Sharing the kinetic energy among the terms of the potential −0.5/r^(3/2) − 0.25/r + r

In the continuum in three dimensions, H = −∇² + V(r) (ħ = 1, mass ½), with V(r) = −0.5/r^(3/2) − 0.25/r + r. Bound the lowest level E for ℓ = 0, ℓ = 4 and ℓ = 6 by splitting H into three one-term problems. Errors, in brackets, are relative to the kinetic energy.

Bounds are rounded outwards (lower ones down, upper ones up), and the scaled levels ε are rounded down. Errors come from the printed numbers.

Give each term a share x of T = −∇². The lowest level of a sum is at least the sum of the lowest levels, which by scaling are 0.0625ε/x³ for −0.5/r^(3/2), 0.0625ε/x for −0.25/r and x^(1/3) ε for r. Each ε is the level for coefficients of unit size. It depends on λ, where the centrifugal term is (λ² − ¼)/r². For −1/r, ε = −1/(1 + 2λ)². Validated node counts bound ε from below in the other cases. The best shares make ⟨T⟩ equal in the pieces' own ground states. Next, λ²/r² can have its own shares y, so that a piece's kinetic part is proportional to x(−d²/dr² − 1/(4r²)) + yλ²/r², and its own λ is λ√(y/x). The best y make the pieces agree on ⟨1/r²⟩ too. Moments are uncertified, as is a piece's slack, which is its energy in the true state minus its lowest level. Errors are measured from the middle of the true level's interval.

For ℓ = 0, λ = 0.5, and the true level has 1.52614 < E < 1.52615, ⟨T⟩ ≈ 1.31 and ⟨1/r²⟩ ≈ 2.44. With ε = −0.29863, −0.25 and 2.3381, equal shares give −0.504 − 0.047 + 1.621, or E ≥ 1.07 (35%), and ⟨T⟩ ≈ 4.54, 0.141 and 1.62. Shares 0.451, 0.108 and 0.441 give −0.2035 − 0.1447 + 1.7797, or E ≥ 1.431 (7.3%), with ⟨T⟩ ≈ 1.35, 1.34 and 1.35, and ⟨1/r²⟩ ≈ 3.26, 2.68 and 1.94. With both kinds of share:
term | x | y | own λ | ε | level | ⟨1/r²⟩ | share of slack
−0.5/r^(3/2) | 0.24 | 0.641 | 0.81713 | −0.0430419 | −0.1946 | 2.58 | 56%
−0.25/r | 0.1 | 0.117 | 0.54083 | −0.23077 | −0.1442 | 2.56 | 9%
r | 0.66 | 0.242 | 0.30277 | 2.11087 | 1.8378 | 2.57 | 35%
This sums to E ≥ 1.499 (2.1%), so y removes 71% of the error. The radial function exp(−½r/b) has ⟨H⟩ ≈ 0.25/b² − 0.221557/b^(3/2) − 0.125/b + 3b. At b = 0.425 that is 1.3841 − 0.7997 − 0.2941 + 1.2750, so E ≤ 1.566 (3.0%). The radial function exp(−½(r/b)^1.3) has ⟨H⟩ ≈ 0.588991/b² − 0.397473/b^(3/2) − 0.189416/b + 1.83394b. At b = 0.674 that is 1.29655 − 0.71832 − 0.28103 + 1.23608, so E ≤ 1.5333 (0.55%).

For ℓ = 4, λ = 4.5, and the true level has 5.6510516 < E < 5.6510517, ⟨T⟩ ≈ 1.99 and ⟨1/r²⟩ ≈ 0.0827. With ε = −0.00000809249, −0.01 and 5.79442, equal shares give −0.00001 − 0.002 + 4.018, or E ≥ 4.01 (82%), and ⟨T⟩ ≈ 0.000123, 0.00562 and 4.02. Shares 0.0295, 0.0177 and 0.9528 give −0.01970 − 0.03531 + 5.70178, or E ≥ 5.6467 (0.22%), with ⟨T⟩ ≈ 2.00, 1.99 and 1.99, and ⟨1/r²⟩ ≈ 0.0918, 0.0887 and 0.0825. With both kinds of share:
term | x | y | own λ | ε | level | ⟨1/r²⟩
−0.5/r^(3/2) | 0.0056 | 0.0327 | 10.874 | −0.0000000526799 | −0.0187483 | 0.0823
−0.25/r | 0.0067 | 0.0195 | 7.6770 | −0.00373896 | −0.0348784 | 0.0829
r | 0.9877 | 0.9478 | 4.4082 | 5.72819 | 5.7046075 | 0.0827
This sums to E ≥ 5.650980 (0.0036%), so y removes 98% of the error. The radial function r⁴ exp(−½(r/b)^1.7) has ⟨H⟩ ≈ 3.325681/b² − 0.1105477/b^(3/2) − 0.0899807/b + 2.9440272b. At b = 1.29 that is 1.9984863 − 0.0754510 − 0.0697525 + 3.7977951, so E ≤ 5.651078 (0.0013%).

For ℓ = 6, λ = 6.5, and the true level has 7.0488340 < E < 7.0488341, ⟨T⟩ ≈ 2.43 and ⟨1/r²⟩ ≈ 0.0508. With ε = −0.00000101928, −1/196 and 7.1559, equal shares give −2×10⁻⁶ − 0.001 + 4.962, or E ≥ 4.96 (86%), and ⟨T⟩ ≈ 0.0000155, 0.00287 and 4.96. Shares 0.0167, 0.0115 and 0.9718 give −0.01368 − 0.02773 + 7.08799, or E ≥ 7.0465 (0.096%), with ⟨T⟩ ≈ 2.46, 2.41 and 2.43, and ⟨1/r²⟩ ≈ 0.0552, 0.0530 and 0.0508. With both kinds of share:
term | x | y | own λ | ε | level | ⟨1/r²⟩
−0.5/r^(3/2) | 0.003 | 0.018 | 15.922 | −0.00000000567648 | −0.0131400 | 0.0507
−0.25/r | 0.0042 | 0.0123 | 11.123 | −0.00185041 | −0.0275359 | 0.0507
r | 0.9928 | 0.9697 | 6.4239 | 7.10658 | 7.0894831 | 0.0508
This sums to E ≥ 7.048807 (0.0011%), so y removes 99% of the error. The radial function r⁶ exp(−½(r/b)^1.7) has ⟨H⟩ ≈ 4.30596335/b² − 0.0808623/b^(3/2) − 0.0733948/b + 3.5507672b. At b = 1.33 that is 2.4342605 − 0.0527192 − 0.0551841 + 4.7225204, so E ≤ 7.048878 (0.0018%).